Stretching zero-point energy of 3,3-dichlorothietane

Consider the 4 bonds to hydrogen of 3,3-dichlorothietane (SMILES ClC1(Cl)CSC1), leaving out all other motion: 1 and 2 are C–H (1.098 Å, a = 1.94 Å⁻¹); 3 and 4 are C–H (1.099 Å, a = 1.96 Å⁻¹). With Δrᵢ a bond's extension and aᵢ its Morse parameter, let xᵢ = aᵢΔrᵢ ∈ ℝ, pᵢ = −i∂/∂xᵢ and yᵢ = 1 − exp(−xᵢ). Wilson's kinetic matrix and B3LYP/def2-SVP force constants, rounded and without couplings under 0.4%, give symmetric matrices g and f. In cm⁻¹, H = p·gp + y·fy, with

p·gp = 68.2(p₁² + p₂²) + 69.7(p₃² + p₄²) − 3.7(p₁p₃ + p₂p₄),
y·fy = 36300(y₁² + y₂²) + 34900(y₃² + y₄²) + 310(y₁y₃ + y₂y₄).

Bound its lowest eigenvalue E. All claims are about this model, not about experiment.

Bounds, including any figure marked "at least", are rounded outwards (lower ones down, upper ones up); within lower bounds, ε and d·η/2 are rounded up, and the bonds' energies down, while the full N is shrunk slightly. The percentages below come from the printed numbers.

Uncoupled, each bond would be a Morse oscillator with energy √(gᵢᵢfᵢᵢ) − gᵢᵢ/4, in all 2·1556.3730 + 2·1542.2320 = 6197.2100. Since |2gᵢⱼpᵢpⱼ| ≤ ε(gᵢᵢpᵢ² + gⱼⱼpⱼ²) for ε = |gᵢⱼ|/√(gᵢᵢgⱼⱼ), and likewise for f, paying for the cross terms leaves the shares (0.973, 0.973, 0.973, 0.973) of the gᵢᵢ and (0.995, 0.995, 0.995, 0.995) of the fᵢᵢ. So E ≥ 2·1531.56 + 2·1517.65 = 6098.42, and with one quantum in bond 3 the next level is at least 9031.99.

Completing a square with any vector field F(x) gives p·gp ≥ div F − F·g⁻¹F. Take F = N(y − η) for a matrix N with diagonal d, so that div F = Σdᵢ(1 − yᵢ), and put η = f⁻¹d/2. What remains is a quadratic form, and

E ≥ tr N − d·η/2 whenever f − Nᵀg⁻¹N ⪰ 0.

For N = diag(1555.6, 1555.6, 1541.8, 1541.8) that matrix has the pivots 792, 792, 3.76, 3.76, and E ≥ 6194.8 − 67.10. The choice N = √(gf) makes the matrix vanish. Its trace is half the sum of the harmonic frequencies 3094.9, 3094.9, 3170.5, 3170.5, which before their rounding is at least 6265.3980. It has d = (1573.23, 1573.23, 1559.47, 1559.47) and η = (0.0216, 0.0216, 0.0222, 0.0222), whose unrounded values give d·η/2 ≤ 68.6344. A rounded version that passes the test exactly is N = [1573.23, 0, −17.24, 0; 0, 1573.23, 0, −17.24; −17.99, 0, 1559.46, 0; 0, −17.99, 0, 1559.46], which gives 6196.746.

From above, take the product of exp(−bᵢ(1 − mᵢ)xᵢ + bᵢyᵢ), with b = (23.07, 23.07, 22.38, 22.38) and means ⟨y⟩ = m = (0.0216, 0.0216, 0.0222, 0.0222). Its energy is 3064.646 (kinetic) + 3064.294 (variances) + 68.570 (m·fm). Ritz's method multiplies it by polynomials in y. Each distance below is to the best opposite bound, 6196.769341 or 6196.769342, relative to the anharmonic correction 68.6344.

method | bound | distance | time
N diagonal | ≥ 6127.70 | 101% | 20 ms
N on bonds that meet (8 entries) | ≥ 6196.7636 | 0.0084% | 20 ms
N full (16 entries) | ≥ 6196.7636 | 0.0084% | 4 ms
degree 0 (1 function) | ≤ 6197.51 | 1.1% | 30 ms
degree 2 (15 functions) | ≤ 6196.781 | 0.017% | 30 ms
degree 4 (70 functions) | ≤ 6196.769352 | 1.6×10⁻⁵% | 30 ms
degree 6 (210 functions) | ≤ 6196.769342 | 1.5×10⁻⁶% | 40 ms

Temple's inequality, with the variance 0.0008184 at degree 6 and the next level's bound 9031.99, gives E ≥ 6196.769341. That beats the full N. So 6196.769341 ≤ E ≤ 6196.769342 for 3,3-dichlorothietane, and the uncoupled value is too high by at least 0.44.

Forcing some entries of N to zero, and maximizing its trace again, shows what the 4 kinds of pair with the largest |NᵢⱼNⱼᵢ| are worth; the loss is the fall in the lower bound. Couplings are relative to the geometric mean of the diagonal, and the correlation of the y's is the Ritz state's.

pairs | bonds | in g | in f | correlation | loss
(1,3) (2,4) | C–H, C–H | −0.027 | 0.004 | −0.015 | 69
(1,4) (2,3) | C–H, C–H | 0 | 0 | 0.000 | <0.3
(1,2) | C–H, C–H | 0 | 0 | 0.000 | <0.3
(3,4) | C–H, C–H | 0 | 0 | −1×10⁻¹¹ | <0.3

For other masses, recalculate the full N, and the Ritz value at degree 6 with b and m adapted to the new g. A deuteron on bond 1 makes g₁₁ = 36.75 and 5785.9909 ≤ E ≤ 5785.9973. A deuteron on bond 3 makes g₃₃ = 37.6 and 5790.4510 ≤ E ≤ 5790.4574. In this model deuterium therefore prefers bond 1 (C–H), by at least 4.4 cm⁻¹.

Gaps and ratios use the printed bounds unless stated. Intermediate decimals and uncertified values are each rounded from full precision. The final lower bound is from Temple's inequality. The rounded N that is printed proves less.